Raising a lower bound with T1 and T2 operators, a few at a time: 6 electrons in 5 orbitals of NF at 1.85 Å

NF, with its nuclei 1.85 Å apart along z. We keep 6 electrons in 5 atom-centred combinations of ROHF/cc-pVTZ orbitals of the triplet, and freeze the other 10. They are 1 = p(N→F), 2 = p(F→N), 3 = s(N), 4 = px(N), 5 = py(N).

Let a_p and b_p remove an up and a down electron from orbital p, and E_pq = a_p†a_q + b_p†b_q. Then H = Σ h_pq E_pq + ½ Σ (pq|rs) (E_pq E_rs − δ_qr E_ps) is defined by these rounded integrals, with h_pq = h_qp and (pq|rs) = (qp|rs) = (rs|pq). Any others are set to zero. That can drop small repulsion integrals, apart from their mean field, which we add to h. With that and the rounding, this H is only a model of the active space. Energies are in millihartree.
h11 = −3391, h22 = −2503, h33 = −3758, h44 = −3338, h55 = −3338, h12 = −108, h13 = −160, h23 = −86
(11|11) = 748, (11|22) = 358, (11|33) = 680, (11|44) = 663, (11|55) = 663, (22|22) = 939, (22|33) = 294, (22|44) = 306, (22|55) = 306, (33|33) = 715, (33|44) = 695, (33|55) = 695, (44|44) = 741, (44|55) = 666, (55|55) = 741
(12|12) = 8, (13|13) = 128, (14|14) = 39, (15|15) = 39, (23|23) = 2, (34|34) = 141, (35|35) = 141, (45|45) = 38
(11|12) = −4, (11|13) = 45, (11|23) = 8, (22|12) = −8, (22|13) = 64, (22|23) = −20, (33|12) = −14, (33|13) = −29, (33|23) = 8, (44|12) = −11, (44|13) = 11, (44|23) = 4, (55|12) = −11, (55|13) = 11, (55|23) = 4
(12|13) = 12, (12|23) = 2, (13|23) = −6, (14|24) = −2, (14|34) = 15, (15|25) = −2, (15|35) = 15, (24|34) = −2, (25|35) = −2

E₀ is the lowest energy of this finite-basis H for 6 electrons with total spin 1. ⟨H⟩ is linear in the moments γ_pq = ⟨E_pq⟩ and Γ(pq|rs) = ⟨E_pq E_rs⟩ − δ_qr γ_ps, the spin-free one- and two-electron reduced density matrices (RDMs). As H is real, we can take the state to be real, with γ_pq = γ_qp and Γ(pq|rs) = Γ(rs|pq) = Γ(qp|sr). Minimizing ⟨H⟩ over all values of the moments that meet a chosen set of necessary conditions is a semidefinite program, and gives a lower bound (the variational 2-RDM method, or bootstrap).

Our operators are the excitations E_pq, the triplet excitations M_pq = √6 b_p†a_q, the singlet pairs S_pq = b_q a_p + b_p a_q, the triplet pairs T_pq = √6 a_q a_p, the hole pairs S† and T†, and c_p = √2 a_p and c†. The square roots only clear fractions. Averaging a state over all directions of its spin leaves γ and Γ unchanged, so we always do so, for trial states too. Then γ and Γ determine the averages of our operators' products, through ⟨a_p†a_q⟩ = γ_pq/2, ⟨a_p†b_r†b_s a_q⟩ = [2Γ(pq|rs) + Γ(ps|rq)]/6 and ⟨a_p†a_r†a_s a_q⟩ = [Γ(pq|rs) − Γ(ps|rq)]/6, and the same with a and b exchanged.

The N-representability conditions that we impose are:
- Sum rules, two for the number of electrons and one for the total spin: Σ γ_pp = 6, Σ_r Γ(pq|rr) = 5γ_pq and Σ Γ(pq|qp) = −10.
- The square O†O has ⟨O†O⟩ ≥ 0 for every real combination O of the operators in a chosen basis, so that their moment matrix ⟨A†B⟩ is positive semidefinite. It has a block for each type of operator, and the constant 1 counts as type E. Complete blocks give the P (S, T), Q (S†, T†) and G (E, M) conditions.

For a cubic operator O, the three-body terms cancel in the anticommutator {O†, O} = O†O + OO†, which we take as its square. So ⟨{O†, O}⟩ ≥ 0 is one more condition on the same moments (Erdahl). Cubic operators in the basis get blocks of their own, with entries ⟨{A†, B}⟩. The blocks Ec and Ma hold the products E_pq c_r (spin 1/2) and M_pq a_r (spin 3/2), and if complete they give the T2 condition. Sc and Ta hold S_pq c_r (spin 1/2) and T_pq a_r (spin 3/2), and give T1. Not all are independent, as S_pq c_r + S_qr c_p + S_rp c_q = 0. As in the T2′ condition, block Ec can also take linear operators L′ and L″, through ⟨(O + L′)†(O + L′) + (O + L″)(O + L″)†⟩ ≥ 0.

This H is small enough to diagonalize, so we do that first. To make a trial state, we take the main kets of the exact lowest state, and optimize and round their amplitudes. This trial state, which we don't normalize, gives an upper bound. In its kets, pq creates the singlet pair a_p†b_q† + a_q†b_p†, pp creates a_p†b_p†, and a lone p creates a_p†.
ψ = 200|12 33 4 5⟩ + 158|22 33 4 5⟩ + 50|11 33 4 5⟩ − 27|15 33 2 4⟩ + 26|14 33 2 5⟩ − 17|11 22 4 5⟩ − 11|11 23 4 5⟩ − 9|13 22 4 5⟩ − 3|22 34 1 5⟩
Its energy is U ≈ −12372.238, and its correlation energy, counted from the determinant of its most occupied natural orbitals, is 74. The orbitals hold 0.76, 1.25, 1.99, 1.00 and 1.00 electrons. By the gap we mean U minus the lower bound, and by a gain or loss a rise or fall of the lower bound. We also use E₀ to judge our progress and decide when to stop.

We start with every linear and quadratic operator in the basis. The bound is then −12377.46.

At each step we look for single operators or small groups that would rule out the current minimizer, and shortlist them, mainly by cheap estimates that use ψ. We try each candidate by solving again, and keep the one that raises the bound most per operator. Those that we show or work through are picked afterwards: the winner, and a sample that favours large gains and violations. Choices are made before rounding, and ties or very near ties are broken arbitrarily. Gains, losses and computed bounds follow from the rounded gaps, so a very small gain or loss shows as zero. Moments, matrix entries, weights and other diagnostics are each rounded from unrounded values, so they can disagree in the last digits, or show as zero when small. Numbers are computed in floating point unless they are called proved. Proved bounds are rounded outwards, and the windows between them come from the printed numbers, as do percentages. By the minimizer we mean the optimal moments, taken near their analytic centre if they aren't unique.

The dual solution is a certificate: it writes ⟨H⟩ as the bound plus nonnegative terms, such as weighted squares. A term's slack is its value in ψ, so the slacks add up to the gap and show where the bound, or ψ, falls short. In a tight certificate, an operator's square can therefore have a large weight only if the operator nearly annihilates ψ. A certificate's split into squares isn't unique, so squares that we quote in different places can come from different splits.

Step 1. The gap is 5.22. We try 22 candidates, and show 4.
Slack in each block or other part of the certificate, leaving out any that rounds to zero: E 0.3, M 2.9, S 1.0, S† 1.0.
The off-diagonal moments that lower the minimizer's energy most, relative to ψ, are Γ(14|41) = −0.65 (−0.56 in ψ; coefficient 39 in ⟨H⟩, counting every term with this moment), Γ(15|51) = −0.65 (−0.57 in ψ; coefficient 39 in ⟨H⟩), Γ(13|13) = −0.076 (−0.059 in ψ; coefficient 128 in ⟨H⟩) and γ13 = 0.023 (0.019 in ψ; coefficient −320 in ⟨H⟩).
Gains from some candidates: E41c2 and E42c1 → 0.10; M11a3 and M32a3 → 0.34; M12a3 and M32a3 → 0.40; S11c4, S14c2 and S22c4 → 0.27.
A larger group can help where its members can't. So when progress is slow, we may also add many of a block's operators at once, and repeatedly drop those that the certificate needs least. Of the groups along the way that are small enough for one step (never over 14) and keep over 15% of the gain that the pruning starts with, we take the one that gains most per operator. Blocks that are hardly violated or lack fewer than four operators are left out. A dash means that the operators added gain too little to be worth pruning, or that pruning left no such group. In block Ec the pruning starts from only 64 of the missing operators.
block | lowest eigenvalue if complete | missing operators | gain from all | group left by pruning | its gain | per operator
Ec | −0.13 | 135 | 5.10 | E41c2, E42c1, E51c2, E52c1 | 1.56 | 0.39
Ma | −0.10 | 50 | 1.82 | M11a2, M32a3, M42a4, M52a5 | 0.81 | 0.20
Sc | −0.17 | 50 | 3.31 | S14c2, S15c2, S24c1, S25c1 | 1.46 | 0.37
We keep E41c2, E42c1, E51c2 and E52c1.

If a square averages to −v at the minimizer, forcing it up to zero should raise the bound by about kv²/2, where k is its stiffness. A new operator often gains more than that, since it allows other squares too. One extra solve gives the stiffness of every square: 1/k = gᵀ(∇²Φ)⁻¹g, where g is the gradient of that average with respect to the independent moments, and Φ = −μ Σ log det is the interior-point solver's barrier, summed over the blocks and scalar inequalities, at the central path's point with μ = gap/200.

Step 2. The gap is 3.66. We try 54 candidates, and show 12.
(a) The minimizer has Γ(14|41) = −0.595 (−0.564 in ψ; coefficient 39 in ⟨H⟩) and Γ(14|42) = −0.40 (−0.46 in ψ; coefficient −4 in ⟨H⟩). For A = E41c2, B = E41c3, C = E42c1 and D = E42c3,
⟨{A†, A}⟩ = 2γ44 + Γ(11|22) + 2Γ(14|41) − Γ(22|44) = 0.283
⟨{A†, B}⟩ = Γ(11|23) − Γ(23|44) = −0.010, ⟨{B†, B}⟩ = 2γ44 + Γ(11|33) + 2Γ(14|41) − Γ(33|44) = 0.326
⟨{A†, C}⟩ = −γ44 + Γ(12|21) − Γ(14|41) − Γ(24|42) = 0.584, ⟨{B†, C}⟩ = Γ(12|31) − Γ(24|43) = −0.055, ⟨{C†, C}⟩ = 2γ44 + Γ(11|22) − Γ(11|44) + 2Γ(24|42) = 1.21
⟨{A†, D}⟩ = Γ(12|23) − Γ(14|43) = −0.071, ⟨{B†, D}⟩ = Γ(12|33) + 2Γ(14|42) = 0.753, ⟨{C†, D}⟩ = Γ(13|22) − Γ(13|44) = −0.03, ⟨{D†, D}⟩ = 2γ44 + Γ(22|33) + 2Γ(24|42) − Γ(33|44) = 1.74
So O = A − B − 0.5C + 0.5D has ⟨{O†, O}⟩ = −0.082, against 0.087 in ψ.
Adding E41c3 and E42c3 would give the enlarged matrix the lowest eigenvalue −0.034, whose eigenvector's square has stiffness 250, which suggests a gain of 0.14. They gain 0.33, and separately they gain 0.01 and 0.02.
(b) The minimizer has Γ(14|42) = −0.40 (−0.46 in ψ; coefficient −4 in ⟨H⟩) and Γ(14|41) = −0.595 (−0.564 in ψ; coefficient 39 in ⟨H⟩). For A = S14c2, B = S11c4 and C = S22c4,
⟨{A†, A}⟩ = 4 − 2γ11 − 2γ22 − 2γ44 + Γ(11|22) + 2Γ(11|44) + 2Γ(14|41) + Γ(22|44) = 0.28
⟨{A†, B}⟩ = 2γ12 − 2Γ(11|12) + 2Γ(14|42) = 0.38, ⟨{B†, B}⟩ = 8 − 8γ11 − 4γ44 + 4Γ(11|11) + 4Γ(11|44) = 1.23
⟨{A†, C}⟩ = 2γ12 − 2Γ(12|22) − 2Γ(12|44) − 2Γ(14|42) = −0.38, ⟨{B†, C}⟩ = 4Γ(12|12) = 0.66, ⟨{C†, C}⟩ = 8 − 8γ22 − 4γ44 + 4Γ(22|22) + 4Γ(22|44) = 1.22
So O = A − 0.5B + 0.5C has ⟨{O†, O}⟩ = −0.20, against 0.024 in ψ.
Adding S11c4, S14c2 and S22c4 would give eigenvalue −0.13 and stiffness 23, so we expect 0.19. They gain 0.07, though none of them helps alone.
Gains from other candidates: E41c1 → 0.07; E42c2 → 0.07; E51c1 and E52c2 → 0.10; E51c3 and E52c3 → 0.33; M11a3 and M32a3 → 0.12; M12a3 and M32a3 → 0.14; M22a3 and M32a3 → 0.11; M31a3 and M32a3 → 0.12; S11c4, S14c2 and S24c1 → 0.02; S11c5, S15c2 and S22c5 → 0.07.
We keep E41c3 and E42c3.

Step 3. The gap is 3.33. We try 32 candidates, and show 9.
Off the diagonal, the energy is lowered most by Γ(13|13) = −0.083 (−0.059 in ψ; coefficient 128 in ⟨H⟩), γ13 = 0.024 (0.019 in ψ; coefficient −320 in ⟨H⟩), Γ(14|41) = −0.583 (−0.564 in ψ; coefficient 39 in ⟨H⟩) and γ23 = 0.023 (0.019 in ψ; coefficient −172 in ⟨H⟩).
The minimizer has Γ(33|44) = 1.977 (1.990 in ψ) and Γ(33|55) = 1.977 (1.990 in ψ). For A = S45c3,
⟨{A†, A}⟩ = 4 − 2γ33 − 2γ44 − 2γ55 + Γ(33|44) + Γ(33|55) + 2Γ(44|55) + 2Γ(45|54) = −0.0032
So O = A has ⟨{O†, O}⟩ = −0.0032, against 0.00022 in ψ.
Adding S45c3 would give eigenvalue −0.0032 and stiffness 6200, so we expect 0.03. It gains 0.06.
Other candidates:
add | lowest eigenvector of the enlarged matrix | eigenvalue −v | eigenvector's square in ψ | k | kv²/2 | gain
E43c1 | 0.8 E41c2 − 0.4 E42c1 − 0.3 E41c3 + 0.08 E43c1 + … | −0.0037 | 0.010 | 7200 | 0.05 | 0.06
E51c1 | 0.9 E51c2 − 0.4 E52c1 + 0.3 E51c1 | −0.029 | 0.035 | 770 | 0.32 | 0.31
E51c1, E52c2 | 0.7 E51c2 − 0.5 E52c2 + 0.4 E51c1 − 0.2 E52c1 | −0.11 | 0.010 | 160 | 1.0 | 0.39
E51c3, E52c3 | 0.7 E51c3 − 0.6 E51c2 − 0.3 E52c3 + 0.3 E52c1 | −0.047 | 0.041 | 370 | 0.41 | 0.56
E52c2 | 0.9 E51c2 − 0.4 E52c1 − 0.3 E52c2 | −0.031 | 0.037 | 730 | 0.35 | 0.32
M12a3, M32a3 | M32a3 − 0.05 M12a3 | −0.0070 | 0.00067 | 8400 | 0.21 | 0.12
S11c5, S15c2, S22c5 | 0.8 S15c2 + 0.4 S22c5 − 0.4 S11c5 | −0.17 | 0.014 | 68 | 1.0 | 0.35
S44c3 | S44c3 | −0.0041 | 0 | 300 | <0.01 | 0.00
We keep E52c2, which takes two electrons from p(F→N) and puts one into py(N).

Step 4. The gap is 3.01. We try 36 candidates, and show 10.
Terms with most slack, taking at most one from each block: the square of M32 − 0.56 M21 − 0.5 M33 + 0.5 M12 + … with weight 51 has 0.8; the square of S35† + 0.08 S15† + 0.05 S25† with weight 148 has 0.5.
(a) The minimizer has Γ(15|52) = −0.438 (−0.458 in ψ; coefficient −4 in ⟨H⟩) and Γ(15|51) = −0.582 (−0.567 in ψ; coefficient 39 in ⟨H⟩). For A = E51c1, B = E51c2 and C = E52c2,
⟨{A†, A}⟩ = γ55 + Γ(11|11) − Γ(11|55) = 0.312
⟨{A†, B}⟩ = Γ(11|12) − Γ(12|55) − Γ(15|52) = −0.160, ⟨{B†, B}⟩ = 2γ55 + Γ(11|22) + 2Γ(15|51) − Γ(22|55) = 0.305
⟨{A†, C}⟩ = Γ(12|12) = 0.168, ⟨{B†, C}⟩ = Γ(12|22) + Γ(15|52) = 0.162, ⟨{C†, C}⟩ = γ55 + Γ(22|22) − Γ(22|55) = 0.307
So O = A + B − C has ⟨{O†, O}⟩ = −0.056, against 0.024 in ψ.
Adding E51c1 would give eigenvalue −0.029 and stiffness 150, so we expect 0.06. It gains 0.07.
(b) The minimizer has Γ(15|51) = −0.582 (−0.567 in ψ; coefficient 39 in ⟨H⟩). For A = E51c2, B = E52c1, C = E52c2 and D = E53c1,
⟨{A†, A}⟩ = 2γ55 + Γ(11|22) + 2Γ(15|51) − Γ(22|55) = 0.3053
⟨{A†, B}⟩ = −γ55 + Γ(12|21) − Γ(15|51) − Γ(25|52) = 0.5928, ⟨{B†, B}⟩ = 2γ55 + Γ(11|22) − Γ(11|55) + 2Γ(25|52) = 1.168
⟨{A†, C}⟩ = Γ(12|22) + Γ(15|52) = 0.162, ⟨{B†, C}⟩ = Γ(12|22) − Γ(12|55) − Γ(15|52) = 0.253, ⟨{C†, C}⟩ = γ55 + Γ(22|22) − Γ(22|55) = 0.31
⟨{A†, D}⟩ = Γ(12|31) − Γ(25|53) = −0.061, ⟨{B†, D}⟩ = Γ(11|23) + 2Γ(25|53) = 0.029, ⟨{C†, D}⟩ = Γ(12|32) = 0.01, ⟨{D†, D}⟩ = 2γ55 + Γ(11|33) − Γ(11|55) + 2Γ(35|53) = 0.74
So O = A − 0.5B − 0.1C + 0.1D has ⟨{O†, O}⟩ = −0.0074, against 0.022 in ψ.
Adding E53c1 would give eigenvalue −0.0061 and stiffness 3900, so we expect 0.07. It gains 0.09.
Gains from other candidates: E41c1 and E42c2 → 0.07; E45c1 → 0.00; E54c3 → 0.00; M22a3, M31a3 and M43a4 → 0.06; M31a3 and M32a3 → 0.07; S34c5 and S35c4 → 0.08; S45c3 → 0.08; S55c3 → 0.00.
We keep E53c1, which takes two electrons from p(N→F) and s(N) and puts one into py(N).

Step 5. The gap is 2.918. We try 35 candidates, and show 9.
(a) The minimizer has Γ(15|51) = −0.586 (−0.567 in ψ; coefficient 39 in ⟨H⟩). For A = E51c2, B = E52c1, C = E53c1 and D = E53c2,
⟨{A†, A}⟩ = 2γ55 + Γ(11|22) + 2Γ(15|51) − Γ(22|55) = 0.299
⟨{A†, B}⟩ = −γ55 + Γ(12|21) − Γ(15|51) − Γ(25|52) = 0.586, ⟨{B†, B}⟩ = 2γ55 + Γ(11|22) − Γ(11|55) + 2Γ(25|52) = 1.183
⟨{A†, C}⟩ = Γ(12|31) − Γ(25|53) = −0.049, ⟨{B†, C}⟩ = Γ(11|23) + 2Γ(25|53) = 0.012, ⟨{C†, C}⟩ = 2γ55 + Γ(11|33) − Γ(11|55) + 2Γ(35|53) = 0.74
⟨{A†, D}⟩ = Γ(13|22) + 2Γ(15|53) = −0.009, ⟨{B†, D}⟩ = Γ(12|23) − Γ(15|53) = −0.072, ⟨{C†, D}⟩ = Γ(12|33) − Γ(12|55) = 0.789, ⟨{D†, D}⟩ = 2γ55 + Γ(22|33) − Γ(22|55) + 2Γ(35|53) = 1.23
So O = A − 0.5B + 0.3C − 0.2D has ⟨{O†, O}⟩ = −0.014, against 0.018 in ψ.
Adding E53c2 would give eigenvalue −0.012 and stiffness 1800, so we expect 0.13. It gains 0.187.
(b) The minimizer has Γ(15|52) = −0.441 (−0.458 in ψ; coefficient −4 in ⟨H⟩) and Γ(15|51) = −0.586 (−0.567 in ψ; coefficient 39 in ⟨H⟩). For A = E51c1, B = E51c2 and C = E52c2,
⟨{A†, A}⟩ = γ55 + Γ(11|11) − Γ(11|55) = 0.312
⟨{A†, B}⟩ = Γ(11|12) − Γ(12|55) − Γ(15|52) = −0.156, ⟨{B†, B}⟩ = 2γ55 + Γ(11|22) + 2Γ(15|51) − Γ(22|55) = 0.299
⟨{A†, C}⟩ = Γ(12|12) = 0.168, ⟨{B†, C}⟩ = Γ(12|22) + Γ(15|52) = 0.160, ⟨{C†, C}⟩ = γ55 + Γ(22|22) − Γ(22|55) = 0.308
So O = A + B − C has ⟨{O†, O}⟩ = −0.049, against 0.024 in ψ.
Adding E51c1 would give eigenvalue −0.026 and stiffness 150, so we expect 0.051. It gains 0.062.
Gains from other candidates: E41c1 and E42c2 → 0.053; E42c2 → 0.028; E43c1 → 0.052; S34c5 and S35c4 → 0.082; S44c3 → 0.014; S45c3 → 0.082; S55c3 → 0.002.
We keep E53c2, which takes two electrons from p(F→N) and s(N) and puts one into py(N). The new certificate has E53c2 in the square of E51c2 − 0.47 E52c1 + 0.22 E53c1 − 0.13 E53c2 + …, with weight 17, and its cross terms with E53c2 supply 2.2 of the coefficient 4 of Γ(12|23) in ⟨H⟩.

Step 6. The gap is 2.731. We try 34 candidates, and show 5.
Slack by part: E 0.19, M 0.77, S 0.10, S† 1.05, T† 0.01, Ec 0.61.
Gains from some candidates: E41c1 → 0.031; E51c1 → 0.096; M22a3, M32a3 and M43a4 → 0.050; S11c5, S15c2 and S22c5 → 0.059; S45c3 → 0.083.
We again add many operators at once and prune them. In block Ec the pruning starts from only 64 of the missing operators.
block | lowest eigenvalue if complete | missing operators | gain from all | group left by pruning | its gain | per operator
Ec | −0.040 | 126 | 2.609 | E12c5, E15c2, E21c5, E22c5, E25c1, E25c2, E33c4, E33c5, E34c3, E35c3, E41c1, E51c1 | 0.665 | 0.055
Ma | −0.030 | 50 | 0.253 | M11a3, M12a3, M21a3, M22a3, M31a3, M32a3, M43a4, M53a5 | 0.172 | 0.022
Sc | −0.081 | 50 | 0.821 | S11c3, S12c3, S22c3, S33c2, S45c3 | 0.168 | 0.034
We keep E51c1, which takes two electrons from p(N→F) and puts one into py(N).

Step 7. The gap is 2.635. We try 31 candidates, and show 11.
(a) The minimizer has Γ(33|44) = 1.976 (1.990 in ψ) and Γ(33|55) = 1.977 (1.990 in ψ). For A = S45c3,
⟨{A†, A}⟩ = 4 − 2γ33 − 2γ44 − 2γ55 + Γ(33|44) + Γ(33|55) + 2Γ(44|55) + 2Γ(45|54) = −0.0047
So O = A has ⟨{O†, O}⟩ = −0.0047, against 0.00022 in ψ.
Adding S45c3 would give eigenvalue −0.0047 and stiffness 8200, so we expect 0.091. It gains 0.095.
(b) The minimizer has Γ(12|55) = 0.778 (0.790 in ψ; coefficient −22 in ⟨H⟩) and γ11 = 0.765 (0.759 in ψ). For A = S45c1 and B = S45c2,
⟨{A†, A}⟩ = 4 − 2γ11 − 2γ44 − 2γ55 + Γ(11|44) + Γ(11|55) + 2Γ(44|55) + 2Γ(45|54) = 0.002
⟨{A†, B}⟩ = −2γ12 + Γ(12|44) + Γ(12|55) = −0.0077, ⟨{B†, B}⟩ = 4 − 2γ22 − 2γ44 − 2γ55 + Γ(22|44) + Γ(22|55) + 2Γ(44|55) + 2Γ(45|54) = 0.002
So O = A + B has ⟨{O†, O}⟩ = −0.011, against 0.0004 in ψ.
Adding S45c1 and S45c2 would give eigenvalue −0.0053 and stiffness 7100, so we expect 0.10. They gain 0.131, though neither helps alone.
Gains from other candidates: E41c1 and E42c2 → 0.095; E43c1 → 0.060; E43c2 → 0.009; E45c2 → 0.004; E51c3 → 0.041; E54c1 → 0.001; M31a3 and M32a3 → 0.020; S11c4, S14c2 and S22c4 → 0.049; S55c2 → 0.000.
We keep S45c3, which takes three electrons from s(N), px(N) and py(N).

Step 8. The gap is 2.540. We try 35 candidates, and show 9.
add | eigenvector | −v | in ψ | k | kv²/2 | gain
E41c1 | 0.8 E41c2 − 0.4 E41c3 − 0.4 E42c1 + 0.2 E41c1 + … | −0.0074 | 0.016 | 1500 | 0.041 | 0.080
E41c1, E42c2 | 0.7 E41c2 + 0.4 E41c1 − 0.4 E42c2 − 0.2 E41c3 + … | −0.045 | 0.0043 | 120 | 0.12 | 0.122
E42c2 | 0.8 E41c2 − 0.4 E42c1 − 0.4 E41c3 − 0.1 E42c2 + … | −0.0051 | 0.016 | 2800 | 0.036 | 0.064
E43c1 | 0.8 E41c2 − 0.4 E42c1 − 0.4 E41c3 + 0.07 E43c1 + … | −0.0028 | 0.012 | 11000 | 0.043 | 0.052
M22a3, M32a3 | M32a3 + 0.04 M22a3 | −0.0052 | 0.0010 | 4100 | 0.055 | 0.049
M31a3, M32a3 | 0.9 M32a3 + 0.5 M31a3 | −0.0052 | 0.00056 | 4300 | 0.058 | 0.052
S11c4, S14c2, S22c4 | 0.8 S14c2 + 0.4 S22c4 − 0.4 S11c4 | −0.064 | 0.014 | 39 | 0.080 | 0.073
S45c1, S45c2 | 0.6 S45c1 + 0.6 S45c2 − 0.6 S45c3 | −0.0040 | 0.00022 | 5500 | 0.044 | 0.054
S45c2 | 0.9 S45c3 − 0.4 S45c2 | −0.00085 | 0.00022 | 7800 | 0.003 | 0.009
We keep E41c1, which takes two electrons from p(N→F) and puts one into px(N). The new certificate has E41c1 in the square of E41c2 − 0.49 E42c1 − 0.41 E41c3 + 0.09 E41c1 + …, with weight 15.

Step 9. The gap is 2.460. We try 44 candidates, and show 5.
Gains from some candidates: E42c2 → 0.042; E43c1 → 0.039; M31a3 and M32a3 → 0.029; S45c1 → 0.007; S45c1 and S45c2 → 0.026.
We again add many operators at once and prune them. In block Ec the pruning starts from only 64 of the missing operators.
block | lowest eigenvalue if complete | missing operators | gain from all | group left by pruning | its gain | per operator
Ec | −0.020 | 124 | 2.338 | E33c4, E33c5, E34c3, E35c3 | 0.342 | 0.086
Ma | −0.0094 | 50 | 0.144 | M11a3, M12a3, M21a3, M22a3, M32a3, M43a4, M53a5 | 0.113 | 0.016
Sc | −0.035 | 49 | 0.550 | S11c3, S12c3, S14c2, S14c3, S15c2, S22c3, S24c1, S25c1, S33c2, S34c1, S34c2, S35c1, S35c2, S55c3 | 0.174 | 0.012
We keep E33c4, E33c5, E34c3 and E35c3.

Step 10. The gap is 2.118. We try 56 candidates, and show 7.
Terms with most slack: the square of M32 − 0.48 M21 − 0.41 M33 + 0.39 M12 + … with weight 63 has 0.5; the square of E35c3 − 0.72 E51c2 + 0.5 E33c5 + 0.34 E52c1 + … with weight 33 has 0.41.
add | eigenvector | −v | in ψ | k | kv²/2 | gain
E42c2 | 0.7 E41c2 + 0.4 E41c1 − 0.4 E42c2 − 0.2 E41c3 + … | −0.015 | 0.0044 | 270 | 0.030 | 0.041
E43c1 | 0.8 E41c2 − 0.4 E42c1 − 0.3 E41c3 + 0.06 E43c1 + … | −0.0022 | 0.0089 | 10000 | 0.024 | 0.040
E43c3 | 0.8 E41c2 − 0.4 E42c1 − 0.3 E41c3 − 0.03 E43c3 + … | −0.00065 | 0.010 | 33000 | 0.007 | 0.017
E51c3 | 0.9 E51c2 − 0.4 E52c1 + 0.2 E53c1 − 0.08 E51c3 + … | −0.0017 | 0.0092 | 21000 | 0.030 | 0.037
S44c1, S44c2 | 0.8 S44c2 + 0.6 S44c1 | −0.010 | 0 | 26 | 0.001 | 0.002
S44c3, S55c3 | 0.8 S44c3 − 0.6 S55c3 | −0.0070 | 0 | 960 | 0.024 | 0.043
S55c3 | S55c3 | −0.0021 | 0 | 480 | 0.001 | 0.001
We keep E42c2, which takes two electrons from p(F→N) and puts one into px(N). The new certificate has E42c2 in the square of E34c3 − 0.64 E41c2 + 0.5 E33c4 + 0.31 E42c1 + 0.05 E42c2 + …, with weight 38, and its cross terms with E42c2 supply −3.3 of the coefficient −4 of Γ(14|42) in ⟨H⟩.

Step 11. The gap is 2.077. We try 57 candidates, and show 7.
add | eigenvector | −v | in ψ | k | kv²/2 | gain
E43c1 | 0.8 E41c2 − 0.5 E42c1 − 0.2 E41c3 + 0.07 E43c1 + … | −0.0028 | 0.0081 | 6700 | 0.026 | 0.047
E51c3 | 0.9 E51c2 − 0.4 E52c1 + 0.2 E53c1 − 0.08 E51c3 + … | −0.0017 | 0.0092 | 21000 | 0.030 | 0.036
E54c4 | 0.7 E54c4 − 0.6 E51c2 + 0.3 E52c1 − 0.1 E53c1 + … | −0.00044 | 0.0052 | 39000 | 0.004 | 0.010
S44c1, S44c2 | 0.8 S44c2 + 0.7 S44c1 | −0.0087 | 0 | 24 | 0.001 | 0.002
S44c2, S55c2 | 0.7 S55c2 − 0.7 S44c2 | −0.00065 | 0 | 1300 | <0.001 | 0.001
S44c3 | S44c3 | −0.0059 | 0 | 530 | 0.009 | 0.013
S55c1, S55c2 | 0.8 S55c1 + 0.7 S55c2 | −0.0023 | 0 | 28 | <0.001 | 0.001
We keep E43c1, which takes two electrons from p(N→F) and s(N) and puts one into px(N).

Step 12. The gap is 2.030. We try 56 candidates, and show 7.
Slack by part: E 0.15, M 0.54, S 0.07, S† 0.49, T† 0.01, Ec 0.76, Sc 0.01.
add | eigenvector | −v | in ψ | k | kv²/2 | gain
E34c1, E34c2 | 0.9 E34c3 + 0.4 E33c4 − 0.08 E41c2 + 0.04 E34c2 + … | −0.00059 | 0.0034 | 180000 | 0.031 | 0.030
E43c2 | 0.8 E41c2 − 0.5 E42c1 + 0.2 E42c2 − 0.1 E43c2 + … | −0.0032 | 0.0074 | 2900 | 0.015 | 0.037
E51c3 | 0.9 E51c2 − 0.4 E52c1 + 0.2 E53c1 − 0.08 E51c3 + … | −0.0018 | 0.0092 | 22000 | 0.036 | 0.038
S44c1, S44c2 | 0.8 S44c2 + 0.6 S44c1 | −0.0076 | 0 | 25 | 0.001 | 0.001
S44c2, S55c2 | 0.7 S55c2 − 0.7 S44c2 | −0.0011 | 0 | 1300 | 0.001 | 0.002
S44c3 | S44c3 | −0.0053 | 0 | 550 | 0.008 | 0.011
S55c1, S55c2 | 0.7 S55c2 + 0.7 S55c1 | −0.0029 | 0 | 26 | <0.001 | 0.001
We keep E51c3, which takes two electrons from p(N→F) and s(N) and puts one into py(N).

Step 13. The gap is 1.992. We try 43 candidates, and show 9.
add | eigenvector | −v | in ψ | k | kv²/2 | gain
E14c3, E34c1, E34c2 | 0.9 E34c3 + 0.4 E33c4 − 0.07 E41c2 + 0.04 E34c2 + … | −0.00078 | 0.0032 | 160000 | 0.049 | 0.040
E34c1, E34c2 | 0.9 E34c3 + 0.4 E33c4 − 0.09 E41c2 + 0.04 E42c1 + … | −0.00056 | 0.0034 | 180000 | 0.028 | 0.029
E43c3 | 0.9 E41c2 − 0.4 E42c1 − 0.2 E41c3 − 0.03 E43c3 + … | −0.00092 | 0.0069 | 31000 | 0.013 | 0.023
E45c5 | 0.8 E45c5 − 0.5 E41c2 + 0.2 E42c1 + 0.2 E41c3 + … | −0.00032 | 0.0028 | 32000 | 0.002 | 0.006
E52c3 | 0.8 E51c2 − 0.3 E52c1 + 0.2 E51c1 + 0.1 E52c3 + … | −0.0033 | 0.0057 | 10000 | 0.054 | 0.061
E53c3 | 0.9 E51c2 − 0.4 E52c1 + 0.2 E53c1 − 0.03 E53c3 + … | −0.0011 | 0.0084 | 34000 | 0.021 | 0.026
E54c4 | 0.7 E54c4 − 0.6 E51c2 + 0.3 E52c1 − 0.1 E53c1 + … | −0.00033 | 0.0047 | 41000 | 0.002 | 0.006
S44c3 | S44c3 | −0.0064 | 0 | 570 | 0.012 | 0.014
S55c3 | S55c3 | −0.00094 | 0 | 520 | <0.001 | 0.001
We keep E52c3, which takes two electrons from p(F→N) and s(N) and puts one into py(N).

Step 14. The gap is 1.931. We try 53 candidates, and show 8.
add | eigenvector | −v | in ψ | k | kv²/2 | gain
E14c3, E24c3, E34c1 | 0.9 E34c3 + 0.4 E33c4 − 0.08 E41c2 + 0.06 E14c3 + … | −0.00076 | 0.0032 | 93000 | 0.027 | 0.036
E14c3, E34c1 | 0.9 E34c3 + 0.4 E33c4 − 0.2 E41c2 + 0.09 E42c1 + … | −0.00030 | 0.0039 | 160000 | 0.007 | 0.014
E43c2 | 0.8 E41c2 − 0.5 E42c1 + 0.2 E42c2 − 0.1 E43c2 + … | −0.0028 | 0.0071 | 3200 | 0.013 | 0.033
E43c3 | 0.9 E41c2 − 0.4 E42c1 − 0.2 E41c3 − 0.03 E43c3 + … | −0.00091 | 0.0068 | 32000 | 0.013 | 0.023
E53c3 | 0.9 E51c2 − 0.4 E52c1 − 0.2 E51c3 − 0.03 E53c3 + … | −0.0010 | 0.0062 | 29000 | 0.015 | 0.023
S44c3 | S44c3 | −0.0055 | 0 | 570 | 0.009 | 0.011
S45c1, S45c2 | 0.6 S45c2 − 0.6 S45c3 + 0.5 S45c1 | −0.0022 | 0.00022 | 7900 | 0.019 | 0.043
S55c1, S55c2 | 0.7 S55c2 + 0.7 S55c1 | −0.0064 | 0 | 27 | 0.001 | 0.001
We keep E43c2, which takes two electrons from p(F→N) and s(N) and puts one into px(N).

At steps 2 and 10 we also tried adding many operators at once and pruning them, but got no better small group. With 21 operators added, the bound is −12374.136 and the gap is 1.898. We stop here, after trying two more steps and undoing them, because they gain little per operator. The first one's best candidate, E43c3, would gain only 0.025. Adding many operators at once and pruning them gives no better small group.

To judge what completing one block would gain, we can add up kv²/2 over the negative eigenvectors that it would have at the last minimizer:
block | lowest eigenvalue | Σ kv²/2 | gain
Ec | −0.014 | 1.7 | 1.776
Ma | −0.0045 | 0.030 | 0.039
Sc | −0.018 | 0.31 | 0.306
Ta | 0.039 | 0 | 0.000
Completing every cubic block would leave a gap of 0.122.

The sum-of-squares certificate for the conditions that we chose, rounded to rational numbers and verified in exact arithmetic, proves E₀ ≥ −12374.136. These are some of its main squares:
weight | operator | slack
187 | E22 + 0.55 E31 + 0.43 E33 − 2.15 + … | 0.12
159 | S22† + 0.3 S23† − 0.3 S13† + 0.2 S12† + … | 0.003
122 | S13† + 0.31 S12† + 0.3 S11† − 0.05 S23† + … | 0.001
61 | M32 − 0.47 M21 − 0.41 M33 + 0.39 M12 + … | 0.52
34 | E35c3 − 0.69 E51c2 + 0.5 E33c5 + 0.33 E52c1 + … | 0.33
34 | E34c3 − 0.69 E41c2 + 0.5 E33c4 + 0.33 E42c1 + … | 0.31
Since M32 puts an electron into the nearly full s(N), it nearly annihilates ψ, and its square averages to only 0.023 there.
To see why E35c3 and E33c5 go together, note that E35c3|12 33 4 5⟩ = −0.5 E33c5|12 33 4 5⟩. So this ket of ψ is annihilated by E35c3 + 0.5 E33c5. Its square averages to 0.005 in ψ, against 2.0 for E35c3 alone.
Note that E34c3|12 33 4 5⟩ = −0.5 E33c4|12 33 4 5⟩. So this ket of ψ is annihilated by E34c3 + 0.5 E33c4. Its square averages to 0.005 in ψ, against 2.0 for E34c3 alone.

With the trial state, we have proved −12374.136 ≤ E₀ ≤ −12372.237, a window of 1.899, or 2.6% of ψ's correlation energy. Our earlier diagonalization gave E₀ ≈ −12372.340, so the lower bound is off by 1.796 and the upper by 0.103.